Effective mass along ∇y from the ground state's density, in an oblique lattice with plane group p2

In the infinite continuum, H = −∇² + (∇²√ρ)/√ρ has ground state √ρ, where

ρ = 1 − 0.15 C₁ − 0.5 C₂
C₁ = cos y
C₂ = cos(x − y)

The coordinates are the phases of the reciprocal basis vectors, in which ∇² = ∂x² + 0.5∂x∂y + 1.5∂y². For small k along ∇y the lowest band is φ|k|². Bound φ = m/m*, which is also a mean-field condensate's superfluid fraction at this density.

Bounds are rounded outwards (lower ones down, upper ones up). Percentages come from the printed numbers.

For periodic u, the state √ρ exp(iκ(y + u)) has energy κ²J, where J = ⟨ρ|∇(y + u)|²⟩ is a mean over the cell. The best u is exact to order κ², so φ = min J/1.5. Term by term, 0.35 ≤ ρ ≤ 1.65, so φ ≥ 0.35. By Cauchy–Schwarz, any conserved current also gives a lower bound. A uniform one gives φ ≥ 1/⟨1/ρ⟩ ≥ 0.84. At fixed y, ρ averages to 1 − 0.15 cos y, so the best u(y) gives the harmonic mean of that, φ ≤ 0.989.

Any u has a residual r = ∇·ρ∇(y + u), and correcting it would lower J by exactly ⟨r (−∇·ρ∇)⁻¹ r⟩. Replacing ρ there by its extremes puts the minimum between J − R/0.35 and J − R/1.65, where R = ⟨r (−∇²)⁻¹ r⟩. These six waves are needed, with −∇²f = tf:

wave | t | mean square
f₁ = sin y | 1.5 | 1/2
f₂ = sin(x − y) | 2 | 1/2
f₃ = sin x | 1 | 1/2
f₄ = sin(x − 2y) | 6 | 1/2
f₅ = sin 2y | 6 | 1/2
f₆ = sin(2x − 2y) | 8 | 1/2

∇y·∇C₁ = −1.5 f₁ and ∇y·∇C₂ = 1.25 f₂. So u = 0 has r = 0.225 f₁ − 0.625 f₂ and R = 0.225²×(1/2)/1.5 + 0.625²×(1/2)/2 ≈ 0.1145, giving 0.781 ≤ φ ≤ 0.954, which gains nothing from below. Next vary u in f₁ and f₂.

−∇·(C₁∇f₁) = (3/2) f₅
−∇·(C₂∇f₁) = (1/8) f₃ − (11/8) f₄
−∇·(C₁∇f₂) = (3/8) f₃ + (13/8) f₄
−∇·(C₂∇f₂) = 2 f₆

With coefficients c₁ and c₂, J = 1.5 − 0.225 c₁ + 0.625 c₂ + 0.75 c₁² + c₂². Near its minimum, u = 0.15 f₁ − 0.31 f₂ has J ≈ 1.3855 and
r = −0.005 f₂ − 0.0080625 f₃ − 0.1786875 f₄ + 0.03375 f₅ − 0.31 f₆.
Then R ≈ 0.00880 (its largest parts being 68% from f₆, 30% from f₄ and 1.1% from f₅), so 0.906 ≤ φ ≤ 0.921. The best u has the symmetry of ∇y·∇ρ, and all such waves up to a cutoff give:

symmetrized waves in u | J/1.5 ≤ | φ ≥ | φ ≤ | width/(1 − φ) | time
3 with t ≤ 2 | 0.924 | 0.906 | 0.921 | 18% | 1 ms
8 with t ≤ 6 | 0.9217 | 0.9092 | 0.9191 | 12% | 0.7 ms
18 with t ≤ 13.5 | 0.9172 | 0.9154 | 0.9168 | 1.7% | 5 ms
40 with t ≤ 31 | 0.916431 | 0.916344 | 0.916412 | 0.081% | 0.8 ms
88 with t ≤ 69 | 0.91639233 | 0.91639154 | 0.91639217 | 0.00075% | 1 ms

So 1.09123586 ≤ m*/m ≤ 1.09123662. Second order in ρ − 1 gives 1 − 0.1145/1.5, which is provably too high, by about 8.7% of 1 − φ. Along ∇x, φ lies in [0.9615, 0.9616], so that direction is lighter.

Changing the modulation gives:

ρ | second order | certified φ
1 − 0.075 C₁ − 0.25 C₂ | 0.9809 | [0.9805, 0.9806]
1 − 0.5 C₂ | 0.9349 | [0.9302, 0.9303]
1 − 0.15 C₁ | 0.9888 | [0.9886, 0.9887]